A sum of squares for a multi-spin Ising model in a transverse field on an infinite decorated chain of four sites per cell

Each site has a spin ½ with Pauli matrices X, Y, Z, and a string is a product of these. H is the sum of h over all shifts of the site numbers by multiples of 4. Enclose the ground-state energy per cell, e₀, for
  (a) h = −Z₂Z₄Z₆Z₇ − X₁ − 5X₂ − 2X₃ − X₄
  (b) h = 4Z₂Z₄Z₆Z₇ − 4X₁ − 2X₂ − 2X₃ − X₄
  (c) h = Z₂Z₄Z₆Z₇ − 2X₁ − 2X₂ − 2X₃ − 2X₄

Bounds are rounded outwards (lower ones down, upper ones up). Unless stated otherwise, percentages come from the rounded numbers as printed.

(a) Giving each term its own lowest eigenvalue, e₀ ≥ −10. The aim is to write the energy as a constant plus squares A†A, whose means cannot be negative. H is unchanged by shifts. Average the ground state over them, and write ≃ between operators that then have equal means. In A†A, two strings with real coefficients leave a cross term only if they commute, and a relative factor i reverses that. Take
  A₁ = 8 − Z₂Z₄Z₆Z₇ − X₄ − 5X₆ − 2X₇
    A₁² = 95 − 16Z₂Z₄Z₆Z₇ − 16X₄ − 80X₆ − 32X₇ + 10X₄X₆ + 4X₄X₇ + 20X₆X₇ ≃ 95 − 16Z₂Z₄Z₆Z₇ − 16X₄ − 80X₂ − 32X₃ + 10X₄X₆ + 4X₄X₇ + 20X₂X₃
Let W = A₁², and compare it with the energy term by term:
operator | coefficient in W | in 16h
Z₂Z₄Z₆Z₇ | −16 | −16
X₁ | 0 | −16
X₂ | −80 | −80
X₃ | −32 | −32
X₄ | −16 | −16
X₄X₆ | 10 | 0
X₄X₇ | 4 | 0
X₂X₃ | 20 | 0
1 | 95 | 0
So 16h ≃ W − 95 − 16X₁ − 10X₄X₆ − 4X₄X₇ − 20X₂X₃. As ⟨W⟩ ≥ 0 and no string's mean exceeds 1 in size, e₀ ≥ (−95 − 16 − 10 − 4 − 20)/16 = −145/16 = −9.0625.

For an upper bound, take the state with X₁ = X₂ = X₃ = X₄ = 1, repeated every four sites. Only products of the fixed strings have nonzero means, so ⟨Z₂Z₄Z₆Z₇⟩ = 0. This gives ⟨h⟩ = −1 − 5 − 2 − 1 = −9.

Hence −9.0625 ≤ e₀ ≤ −9, a gap of 0.69% of the trial energy's depth below the spectrum's mean (at 0). A ring of 12 sites gives −9.038 (uncertified).

(b) Term by term, e₀ ≥ −13. Average as before. Take
  A₁ = 4X₂ − 2X₃ − 3iY₂Z₄Z₆Z₇
    A₁†A₁ = 29 − 16X₂X₃ + 24Z₂Z₄Z₆Z₇
  A₂ = 6 + 3Z₂Z₄Z₆Z₇ − X₄ − 2X₆ − 2X₇
    A₂² = 54 + 36Z₂Z₄Z₆Z₇ − 12X₄ − 24X₆ − 24X₇ + 4X₄X₆ + 4X₄X₇ + 8X₆X₇ ≃ 54 + 36Z₂Z₄Z₆Z₇ − 12X₄ − 24X₂ − 24X₃ + 4X₄X₆ + 4X₄X₇ + 8X₂X₃
Let W = A₁†A₁ + 2A₂²:
operator | in W | in 24h
Z₂Z₄Z₆Z₇ | 24 + 2·36 = 96 | 96
X₁ | 0 | −96
X₂ | 2·(−24) = −48 | −48
X₃ | 2·(−24) = −48 | −48
X₄ | 2·(−12) = −24 | −24
X₂X₃ | −16 + 2·8 = 0 | 0
X₄X₆ | 2·4 = 8 | 0
X₄X₇ | 2·4 = 8 | 0
1 | 29 + 2·54 = 137 | 0
So 24h ≃ W − 137 − 96X₁ − 8X₄X₆ − 8X₄X₇. Thus e₀ ≥ (−137 − 96 − 8 − 8)/24 = −83/8 = −10.375.

For an upper bound, start from the state with X₁ = X₂ = X₃ = X₄ = 1, repeated every four sites. With c = cos θ and s = sin θ, U = exp(iθG/2) has U†PU = cP + i·sPG if P anticommutes with G. Apply U, with all its repeats, for
  G = Z₂Y₄Z₆Z₇, c₁ = 15/17, s₁ = −8/17
Only products of the fixed strings have nonzero means in the starting state, so ⟨Z₂Z₄Z₆Z₇⟩ = s₁ = −8/17, ⟨X₁⟩ = 1, ⟨X₂⟩ = c₁² = 225/289, ⟨X₃⟩ = ⟨X₄⟩ = c₁ = 15/17. This gives ⟨h⟩ = 4·(−8/17) − 4 − 2·(225/289) − 2·(15/17) − 15/17 = −2915/289 ≤ −10.0865.

Hence −10.375 ≤ e₀ ≤ −10.0865, a gap of 2.9% of the trial energy's depth below the spectrum's mean (at 0). A ring of 12 sites gives −10.117. Of the unrounded lower bound's slack in that ring, in shares rounded to add up, the squares in turn hold 42%, 37%, and the leftover terms 21%.

(c) Term by term, e₀ ≥ −9. Average as before. Take
  A₁ = 6 + Z₂Z₄Z₆Z₇ − 2X₄ − 2X₆ − 2X₇
    A₁² = 49 + 12Z₂Z₄Z₆Z₇ − 24X₄ − 24X₆ − 24X₇ + 8X₄X₆ + 8X₄X₇ + 8X₆X₇ ≃ 49 + 12Z₂Z₄Z₆Z₇ − 24X₄ − 24X₂ − 24X₃ + 8X₄X₆ + 8X₄X₇ + 8X₂X₃
Let W = A₁²:
operator | in W | in 12h
Z₂Z₄Z₆Z₇ | 12 | 12
X₁ | 0 | −24
X₂ | −24 | −24
X₃ | −24 | −24
X₄ | −24 | −24
X₄X₆ | 8 | 0
X₄X₇ | 8 | 0
X₂X₃ | 8 | 0
1 | 49 | 0
So 12h ≃ W − 49 − 24X₁ − 8X₄X₆ − 8X₄X₇ − 8X₂X₃. Thus e₀ ≥ (−49 − 24 − 8 − 8 − 8)/12 = −97/12 ≥ −8.0834.

For an upper bound, take the state with X₁ = X₂ = X₃ = X₄ = 1, repeated every four sites. Then ⟨Z₂Z₄Z₆Z₇⟩ = 0. This gives ⟨h⟩ = −2 − 2 − 2 − 2 = −8.

Hence −8.0834 ≤ e₀ ≤ −8, a gap of 1.0% of the trial energy's depth below the spectrum's mean (at 0). A ring of 12 sites gives −8.062.